A sum of squares for free fermions on a graph of seven sites and eight bonds

The c are fermion operators, and n = c†c. There are N particles. Enclose the lowest eigenvalue E₀ of
  (a) H = n₂ + n₅ + n₆ − (3c†₁c₂ + 3c†₁c₃ + c†₂c₄ + c†₃c₄ + c†₃c₅ + c†₄c₆ + c†₅c₆ + c†₆c₇ + h.c.); N = 3
  (b) H = n₂ + n₄ + n₆ − (c†₁c₂ + c†₁c₃ + c†₂c₄ + c†₃c₄ + c†₃c₅ + c†₄c₆ + c†₅c₆ + c†₆c₇ + h.c.); N = 5

Bounds are rounded outwards (lower ones down, upper ones up). Unless stated otherwise, percentages come from the rounded numbers as printed.

(a) The aim is to write the energy as a constant plus squares A†A, whose means cannot be negative. H is unchanged by complex conjugation. Average the ground state over the group that this generates, and write ≃ between operators that then have equal means. Then H ≃ n₂ + n₅ + n₆ − 6c†₁c₂ − 6c†₁c₃ − 2c†₂c₄ − 2c†₃c₄ − 2c†₃c₅ − 2c†₄c₆ − 2c†₅c₆ − 2c†₆c₇. Take
  A₁ = 2c₄ + 2c₅ − 5c₆ + 2c₇
    A₁†A₁ = 4n₄ + 4n₅ + 25n₆ + 4n₇ + (4c†₄c₅ − 10c†₄c₆ + 4c†₄c₇ − 10c†₅c₆ + 4c†₅c₇ − 10c†₆c₇ + h.c.) ≃ 4n₄ + 4n₅ + 25n₆ + 4n₇ + 8c†₄c₅ − 20c†₄c₆ + 8c†₄c₇ − 20c†₅c₆ + 8c†₅c₇ − 20c†₆c₇
  A₂ = 6c₁ − 5c₂ − 3c₃ + 2c₄
    A₂†A₂ = 36n₁ + 25n₂ + 9n₃ + 4n₄ − (30c†₁c₂ + 18c†₁c₃ − 12c†₁c₄ − 15c†₂c₃ + 10c†₂c₄ + 6c†₃c₄ + h.c.) ≃ 36n₁ + 25n₂ + 9n₃ + 4n₄ − 60c†₁c₂ − 36c†₁c₃ + 24c†₁c₄ + 30c†₂c₃ − 20c†₂c₄ − 12c†₃c₄
  A₃ = c₃ − c₅
    A₃†A₃ = n₃ + n₅ − (c†₃c₅ + h.c.) ≃ n₃ + n₅ − 2c†₃c₅
  A₄ = 2c†₄ + 2c†₅ + 3c†₆ + 2c†₇
    A₄†A₄ = 21 − 4n₄ − 4n₅ − 9n₆ − 4n₇ − (4c†₄c₅ + 6c†₄c₆ + 4c†₄c₇ + 6c†₅c₆ + 4c†₅c₇ + 6c†₆c₇ + h.c.) ≃ 21 − 4n₄ − 4n₅ − 9n₆ − 4n₇ − 8c†₄c₅ − 12c†₄c₆ − 8c†₄c₇ − 12c†₅c₆ − 8c†₅c₇ − 12c†₆c₇
  A₅ = 6c†₁ + 3c†₂ + 5c†₃ + 2c†₄
    A₅†A₅ = 74 − 36n₁ − 9n₂ − 25n₃ − 4n₄ − (18c†₁c₂ + 30c†₁c₃ + 12c†₁c₄ + 15c†₂c₃ + 6c†₂c₄ + 10c†₃c₄ + h.c.) ≃ 74 − 36n₁ − 9n₂ − 25n₃ − 4n₄ − 36c†₁c₂ − 60c†₁c₃ − 24c†₁c₄ − 30c†₂c₃ − 12c†₂c₄ − 20c†₃c₄
Let W = A₁†A₁ + A₂†A₂ + 16A₃†A₃ + A₄†A₄ + A₅†A₅, and compare it with the energy term by term:
operator | coefficient in W | in 16H
c†₁c₂ | −60 − 36 = −96 | −96
c†₁c₃ | −36 − 60 = −96 | −96
c†₂c₄ | −20 − 12 = −32 | −32
c†₃c₄ | −12 − 20 = −32 | −32
c†₃c₅ | 16·(−2) = −32 | −32
c†₄c₆ | −20 − 12 = −32 | −32
c†₅c₆ | −20 − 12 = −32 | −32
c†₆c₇ | −20 − 12 = −32 | −32
n₂ | 25 − 9 = 16 | 16
n₅ | 4 + 16 − 4 = 16 | 16
n₆ | 25 − 9 = 16 | 16
n₄ | 4 + 4 − 4 − 4 = 0 | 0
c†₄c₅ | 8 − 8 = 0 | 0
c†₄c₇ | 8 − 8 = 0 | 0
c†₅c₇ | 8 − 8 = 0 | 0
n₇ | 4 − 4 = 0 | 0
n₁ | 36 − 36 = 0 | 0
c†₁c₄ | 24 − 24 = 0 | 0
c†₂c₃ | 30 − 30 = 0 | 0
n₃ | 9 + 16 − 25 = 0 | 0
1 | 21 + 74 = 95 | 0
So 16H ≃ W − 95. As ⟨W⟩ ≥ 0, E₀ ≥ −95/16 = −5.9375.

For an upper bound, take the product (unnormalized; a ket lists its sites' occupations, and its own creation operators stand in the order of those sites):
  |110001⟩ + |101010⟩ + |101001⟩ + 3|100110⟩ + 6|100101⟩ + 3|100011⟩ + 2|010110⟩ + 3|010101⟩ + 2|010011⟩ + 2|001110⟩ + 4|001101⟩ + 2|001011⟩ on sites 1, 2, 3, 4, 6 and 7, with ⟨c†₁c₂⟩ = 15/49, ⟨c†₁c₃⟩ = 18/49, ⟨c†₂c₄⟩ = 3/49, ⟨c†₃c₄⟩ = 9/98, ⟨c†₄c₆⟩ = 16/49, ⟨c†₆c₇⟩ = 33/98, ⟨n₂⟩ = 9/49, ⟨n₆⟩ = 5/14
  |0⟩ on site 5
The blocks are created one after another. Between two of them, hopping has mean 0, and densities are independent. This gives −6·(15/49) − 6·(18/49) − 2·(3/49) − 2·(9/98) − 2·(16/49) − 2·(33/98) = −278/49 from the hopping and 9/49 + 5/14 = 53/98 from the site terms. So ⟨H⟩ = −503/98 ≤ −5.1326.

Hence −5.9375 ≤ E₀ ≤ −5.1326, a gap of 14% of the energy that the trial state gains by hopping (5.673). Numerically (uncertified) E₀ ≈ −5.4638, so the lower bound has 59% of the slack. Of the unrounded lower bound's slack in the ground state, in shares rounded to add up, the squares in turn hold 5%, 7%, 54%, 16%, 18%.

(b) Average as before. Then H ≃ n₂ + n₄ + n₆ − 2c†₁c₂ − 2c†₁c₃ − 2c†₂c₄ − 2c†₃c₄ − 2c†₃c₅ − 2c†₄c₆ − 2c†₅c₆ − 2c†₆c₇. Take
  A₁ = 2c₃ − 3c₄ − 2c₅ + 4c₆ − 2c₇
    A₁†A₁ = 4n₃ + 9n₄ + 4n₅ + 16n₆ + 4n₇ − (6c†₃c₄ + 4c†₃c₅ − 8c†₃c₆ + 4c†₃c₇ − 6c†₄c₅ + 12c†₄c₆ − 6c†₄c₇ + 8c†₅c₆ − 4c†₅c₇ + 8c†₆c₇ + h.c.) ≃ 4n₃ + 9n₄ + 4n₅ + 16n₆ + 4n₇ − 12c†₃c₄ − 8c†₃c₅ + 16c†₃c₆ − 8c†₃c₇ + 12c†₄c₅ − 24c†₄c₆ + 12c†₄c₇ − 16c†₅c₆ + 8c†₅c₇ − 16c†₆c₇
  A₂ = 7c₁ − 8c₂ − 4c₃ + 7c₄ + c₅ − c₇
    A₂†A₂ = 49n₁ + 64n₂ + 16n₃ + 49n₄ + n₅ + n₇ − (56c†₁c₂ + 28c†₁c₃ − 49c†₁c₄ − 7c†₁c₅ + 7c†₁c₇ − 32c†₂c₃ + 56c†₂c₄ + 8c†₂c₅ − 8c†₂c₇ + 28c†₃c₄ + 4c†₃c₅ − 4c†₃c₇ − 7c†₄c₅ + 7c†₄c₇ + c†₅c₇ + h.c.) ≃ 49n₁ + 64n₂ + 16n₃ + 49n₄ + n₅ + n₇ − 112c†₁c₂ − 56c†₁c₃ + 98c†₁c₄ + 14c†₁c₅ − 14c†₁c₇ + 64c†₂c₃ − 112c†₂c₄ − 16c†₂c₅ + 16c†₂c₇ − 56c†₃c₄ − 8c†₃c₅ + 8c†₃c₇ + 14c†₄c₅ − 14c†₄c₇ − 2c†₅c₇
  A₃ = c†₁ − c†₂ + 8c†₃ + c†₄ + 7c†₅ − 7c†₇
    A₃†A₃ = 165 − n₁ − n₂ − 64n₃ − n₄ − 49n₅ − 49n₇ + (c†₁c₂ − 8c†₁c₃ − c†₁c₄ − 7c†₁c₅ + 7c†₁c₇ + 8c†₂c₃ + c†₂c₄ + 7c†₂c₅ − 7c†₂c₇ − 8c†₃c₄ − 56c†₃c₅ + 56c†₃c₇ − 7c†₄c₅ + 7c†₄c₇ + 49c†₅c₇ + h.c.) ≃ 165 − n₁ − n₂ − 64n₃ − n₄ − 49n₅ − 49n₇ + 2c†₁c₂ − 16c†₁c₃ − 2c†₁c₄ − 14c†₁c₅ + 14c†₁c₇ + 16c†₂c₃ + 2c†₂c₄ + 14c†₂c₅ − 14c†₂c₇ − 16c†₃c₄ − 112c†₃c₅ + 112c†₃c₇ − 14c†₄c₅ + 14c†₄c₇ + 98c†₅c₇
  A₄ = c†₃ + c†₄ + 2c†₅ + 2c†₆ + 2c†₇
    A₄†A₄ = 14 − n₃ − n₄ − 4n₅ − 4n₆ − 4n₇ − (c†₃c₄ + 2c†₃c₅ + 2c†₃c₆ + 2c†₃c₇ + 2c†₄c₅ + 2c†₄c₆ + 2c†₄c₇ + 4c†₅c₆ + 4c†₅c₇ + 4c†₆c₇ + h.c.) ≃ 14 − n₃ − n₄ − 4n₅ − 4n₆ − 4n₇ − 2c†₃c₄ − 4c†₃c₅ − 4c†₃c₆ − 4c†₃c₇ − 4c†₄c₅ − 4c†₄c₆ − 4c†₄c₇ − 8c†₅c₆ − 8c†₅c₇ − 8c†₆c₇
  A₅ = 8c†₁ + 4c†₂ + 5c†₃ + 3c†₄
    A₅†A₅ = 114 − 64n₁ − 16n₂ − 25n₃ − 9n₄ − (32c†₁c₂ + 40c†₁c₃ + 24c†₁c₄ + 20c†₂c₃ + 12c†₂c₄ + 15c†₃c₄ + h.c.) ≃ 114 − 64n₁ − 16n₂ − 25n₃ − 9n₄ − 64c†₁c₂ − 80c†₁c₃ − 48c†₁c₄ − 40c†₂c₃ − 24c†₂c₄ − 30c†₃c₄
  (Σn − 5) = −5 + n₁ + n₂ + n₃ + n₄ + n₅ + n₆ + n₇, whose mean is 0
Let W = 6A₁†A₁ + A₂†A₂ + A₃†A₃ + 18A₄†A₄ + 2A₅†A₅ + 96(Σn − 5):
operator | in W | in 120H
c†₁c₂ | −112 + 2 + 2·(−64) = −238 | −240
c†₁c₃ | −56 − 16 + 2·(−80) = −232 | −240
c†₂c₄ | −112 + 2 + 2·(−24) = −158 | −240
c†₃c₄ | 6·(−12) − 56 − 16 + 18·(−2) + 2·(−30) = −240 | −240
c†₃c₅ | 6·(−8) − 8 − 112 + 18·(−4) = −240 | −240
c†₄c₆ | 6·(−24) + 18·(−4) = −216 | −240
c†₅c₆ | 6·(−16) + 18·(−8) = −240 | −240
c†₆c₇ | 6·(−16) + 18·(−8) = −240 | −240
n₂ | 64 − 1 + 2·(−16) + 96 = 127 | 120
n₄ | 6·9 + 49 − 1 + 18·(−1) + 2·(−9) + 96 = 162 | 120
n₆ | 6·16 + 18·(−4) + 96 = 120 | 120
n₃ | 6·4 + 16 − 64 + 18·(−1) + 2·(−25) + 96 = 4 | 0
c†₃c₆ | 6·16 + 18·(−4) = 24 | 0
c†₃c₇ | 6·(−8) + 8 + 112 + 18·(−4) = 0 | 0
c†₄c₅ | 6·12 + 14 − 14 + 18·(−4) = 0 | 0
c†₄c₇ | 6·12 − 14 + 14 + 18·(−4) = 0 | 0
n₅ | 6·4 + 1 − 49 + 18·(−4) + 96 = 0 | 0
c†₅c₇ | 6·8 − 2 + 98 + 18·(−8) = 0 | 0
n₇ | 6·4 + 1 − 49 + 18·(−4) + 96 = 0 | 0
n₁ | 49 − 1 + 2·(−64) + 96 = 16 | 0
c†₁c₄ | 98 − 2 + 2·(−48) = 0 | 0
c†₁c₅ | 14 − 14 = 0 | 0
c†₁c₇ | −14 + 14 = 0 | 0
c†₂c₃ | 64 + 16 + 2·(−40) = 0 | 0
c†₂c₅ | −16 + 14 = −2 | 0
c†₂c₇ | 16 − 14 = 2 | 0
1 | 165 + 18·14 + 2·114 + 96·(−5) = 165 | 0
So 120H ≃ W − 165 − 16n₁ − 7n₂ − 4n₃ − 42n₄ − 2c†₁c₂ − 8c†₁c₃ − 82c†₂c₄ + 2c†₂c₅ − 2c†₂c₇ − 24c†₃c₆ − 24c†₄c₆. As ⟨W⟩ ≥ 0 and products of n's have means in [0, 1] and the other terms in [−½, ½], E₀ ≥ (−165 − 16 − 7 − 4 − 42 − 1 − 4 − 41 − 1 − 1 − 12 − 12)/120 = −2.55.

For an upper bound, take the product:
  |111100⟩ + 3|111010⟩ + 5|111001⟩ + 2|110110⟩ + 4|110101⟩ + 2|110011⟩ − 3|101110⟩ − 6|101101⟩ − 4|101011⟩ − 2|011110⟩ − 4|011101⟩ − 3|011011⟩ on sites 1, 2, 3, 4, 6 and 7, with ⟨c†₁c₂⟩ = 42/149, ⟨c†₁c₃⟩ = ⟨c†₃c₄⟩ = 26/149, ⟨c†₂c₄⟩ = 39/149, ⟨c†₄c₆⟩ = 47/149, ⟨c†₆c₇⟩ = 49/149, ⟨n₂⟩ = 88/149, ⟨n₄⟩ = 86/149, ⟨n₆⟩ = 55/149
  |1⟩ on site 5
This gives −2·(42/149) − 4·(26/149) − 2·(39/149) − 2·(47/149) − 2·(49/149) = −458/149 from the hopping and 88/149 + 86/149 + 55/149 = 229/149 from the site terms. So ⟨H⟩ = −229/149 ≤ −1.5369.

Hence −2.55 ≤ E₀ ≤ −1.5369, a gap of 33% of the energy that the trial state gains by hopping (3.074). Numerically E₀ ≈ −1.9267, so the lower bound has 62% of the slack. The squares hold 5%, 4%, 1%, under 1%, 1%, and the leftover terms 89%.